Exactly solvable pieces for the spin-2 Heisenberg model on the J₁–J₂–J₃ square lattice, J = (−1, 2/3, 1/2)

Spins 2 sit on the infinite J₁–J₂–J₃ square lattice. Its 2D cell has one site (A), and A(1,0) is A shifted by (1,0) cells. Each cell's six bonds form three symmetry classes:
class 1, J₁ = −1: A–A(1,0), A–A(0,1) (first neighbours, making a connected net)
class 2, J₂ = 2/3: A–A(1,1), A–A(1,−1) (second neighbours, making separate nets)
class 3, J₃ = 1/2: A–A(2,0), A–A(0,2) (third neighbours, making separate nets)
H = Σ J Sᵢ·Sⱼ counts each bond once, with ħ = 1. Bound the ground-state energy per site, e.

Decimal bounds are rounded outwards (lower ones down, upper ones up). Gaps and percentages come from the printed numbers.

Let cₖ be the mean of ⟨S·S⟩ over class k. The classes have 2, 2 and 2 bonds per site, so e = −2c₁ + (4/3)c₂ + c₃. An operator inequality on a small piece, averaged over its symmetry copies, constrains c₁, c₂ and c₃ in any state. Minimizing e under such constraints gives a lower bound. A piece's sites are numbered as listed, and a sum of spins shares its letter with its quantum number.

Single bonds allow −6 ≤ c₁, c₂, c₃ ≤ 4, so e ≥ −22, with the optimum c = (4, −6, −6).

Stars.
(a) On the four-arm star {A, A(1,1), A(1,−1), A(−1,1), A(−1,−1)}, K = S₂+S₃+S₄+S₅ and T = S₁+K give S₁·K = (1/2)T(T+1) − (1/2)K(K+1) − 3, with minimum −18 at (K, T) = (8, 6) (next −16 at (7, 5), then −14 at (6, 4)). Its four bonds of class 2 give 4c₂ ≥ −18, which the last optimum's −24 violates.
(b) On the eight-arm star {A, A(2,0), A(−2,0), A(1,1), A(1,−1), A(−1,1), A(−1,−1), A(0,2), A(0,−2)}, K = S₂+…+S₉ and T = S₁+K give S₁·K = (1/2)T(T+1) − (1/2)K(K+1) − 3, with minimum −34 at (K, T) = (16, 14) (next −32 at (15, 13), then −30 at (14, 12)). Its bonds 1–4, 1–5, 1–6, 1–7 (class 2) and 1–2, 1–3, 1–8, 1–9 (class 3) give 4c₂ + 4c₃ ≥ −34, which the last optimum's −48 violates.
By c₁ ≤ 4, (a) and (b), e = 2(−c₁) + (1/12)(4c₂) + (1/4)(4c₂ + 4c₃) ≥ −8 − 3/2 − 17/2 = −18, now at c = (4, −9/2, −4).

Simplices.
(c) On the tetrahedron {A, A(2,0), A(1,1), A(1,−1)}, T = S₁+S₂+S₃+S₄ gives S₁·S₂ + S₁·S₃ + S₁·S₄ + S₂·S₃ + S₂·S₄ + S₃·S₄ = (1/2)T(T+1) − 12, with minimum −12 at T = 0 (next −11 at 1, then −9 at 2). Its bonds 1–3, 1–4, 2–3, 2–4 (class 2) and 1–2, 3–4 (class 3) give 4c₂ + 2c₃ ≥ −12, which the last optimum's −26 violates.
The new optimum also rests on a piece of an earlier kind.
(d) The four-arm star {A, A(2,0), A(−2,0), A(0,2), A(0,−2)} has the levels of (a). Its four bonds of class 3 give 4c₃ ≥ −18, which the last optimum's −16 satisfies.
By c₁ ≤ 4, (d) and (c), e = 2(−c₁) + (1/12)(4c₃) + (1/3)(4c₂ + 2c₃) ≥ −8 − 3/2 − 4 = −27/2, now at c = (4, −3/4, −9/2).

Complete multipartite pieces gain nothing, as c = (4, −3/4, −9/2) still satisfies all 18 inequalities kept for these pieces, which aren't listed here.

Pieces with weighted inner bonds.
(e) On the 5-site simplex {A, A(1,0), A(−1,0), A(0,1), A(0,−1)}, K = S₂+S₃+S₄+S₅ and T = S₁+K give −3S₁·K + 2(S₂·S₃ + S₂·S₄ + S₂·S₅ + S₃·S₄ + S₃·S₅ + S₄·S₅) = −(3/2)T(T+1) + (5/2)K(K+1) − 15, with minimum −30 at (K, T) = (2, 4) and (3, 5) (next −28 at (1, 3) and (4, 6), then −24 at (0, 2) and (5, 7)). Its bonds 1–2, 1–3, 1–4, 1–5 (class 1), 2–4, 2–5, 3–4, 3–5 (class 2) and 2–3, 4–5 (class 3), counted with their weights, give −12c₁ + 8c₂ + 4c₃ ≥ −30, which the last optimum's −72 violates.
By (d) and (e), e = (1/12)(4c₃) + (1/6)(−12c₁ + 8c₂ + 4c₃) ≥ −3/2 − 5 = −13/2, now at c = (1, 0, −9/2).

Trial states give upper bounds.
Point the spins in a plane, and turn them by 75° and 290° per cell along the two axes. Then c₁ = 2cos 70° + 2cos 75°, c₂ = 2cos 5° + 2cos 145° and c₃ = 2cos 140° + 2cos 150°, so e ≤ −5.1953.

Each row keeps the pieces above it, except in the last column. Gaps run from the exact fractions above to the −5.1953 of the coplanar state, relative to its magnitude.
pieces added | inequalities kept for these pieces (the strongest for each left side) | e ≥ | gap | e ≥ from these and single bonds
single bonds | 6 | −22.0000 | 323% | −22.0000
stars | 22 | −18.0000 | 246% | −18.0000
simplices | 5 | −13.5000 | 160% | −14.0000
complete multipartite pieces | 18 | −13.5000 | 160% | −18.6667
pieces with weighted inner bonds | 2098 | −6.5000 | 25% | −6.6334
The last column also rests on:
  4c₂ ≥ −20, from equal weights on the square {A, A(2,0), A(1,1), A(1,−1)} (opposite corners first)
  4c₂ + 4c₃ ≥ −36, from equal weights on the complete bipartite graph of 2 + 4 sites {A, A(1,1), A(2,0), A(1,−1), A(−1,1), A(0,2)}
  −4c₁ + 4c₂ + 2c₃ ≥ −13, from weights 1 (2–3, 2–4, 2–5, 3–4, 3–5, 4–5) and −1 (1–2, 1–3, 1–4, 1–5) on the 5-site simplex {A, A(1,0), A(−1,0), A(0,1), A(0,−1)}
  −4c₂ + 8c₃ ≥ −40, from weights 2 (2–4, 2–5, 3–4, 3–5) and −1 (1–2, 1–3, 1–4, 1–5) on the square pyramid {A, A(1,1), A(−1,−1), A(1,−1), A(−1,1)}
  for simplices, e = 2(−c₁) + (1/3)c₃ + (1/3)(4c₂ + 2c₃) ≥ −8 − 2 − 4 = −14
  for complete multipartite pieces, e = 2(−c₁) + (1/12)(4c₂) + (1/4)(4c₂ + 4c₃) ≥ −8 − 5/3 − 9 = −56/3
  for pieces with weighted inner bonds, e = (1/10)(−4c₁ + 4c₂ + 2c₃) + (1/30)(−4c₂ + 8c₃) + (2/15)(−12c₁ + 8c₂ + 4c₃) ≥ −13/10 − 4/3 − 4 = −199/30
Of the inequalities kept in all rows together, 2134 aren't printed above, as no bound in the table needs them.

So −6.5000 ≤ e ≤ −5.1953. The coplanar state, with c ≈ (1.2017, 0.3541, −3.2641), leaves slack 4.9436 in (d) and 5.3560 in (e). Multiplied by 1/12 and 1/6, that is 32% and 68% of the gap of 1.3047. With e ≤ −5.1953, single bonds and the lettered inequalities force c₁ ≥ −0.153; c₂ ≥ −2.708; −4.500 ≤ c₃ ≤ −0.585.

Varying J₂ alone also uses:
  −2c₁ + c₃ ≥ −7, from weights 1 (2–3) and −1 (1–2, 1–3) on the triangle {A, A(1,0), A(−1,0)}
  −20c₁ + 8c₂ ≥ −48, from weights 4 (1–2, 3–4) and −5 (1–3, 1–4, 2–3, 2–4) on the tetrahedron {A, A(1,1), A(1,0), A(0,1)}
  8c₂ + 2c₃ ≥ −28, from weights 2 (1–2, 1–3, 1–4, 1–5) and 1 (2–3, 4–5) on the bow tie {A, A(1,1), A(−1,1), A(1,−1), A(−1,−1)}
  −4c₁ + 4c₂ + 2c₃ ≥ −13, as above
The bound is then a broken line:
J₂ | optimal c | e ≥
0 to 2/3 | (5/4, 3/8, −9/2) | −7 + (3/4)J₂
2/3 to 1 | (1, 0, −9/2) | −13/2
1 to 2 | (9/14, −123/28, 25/7) | 16/7 − (123/14)J₂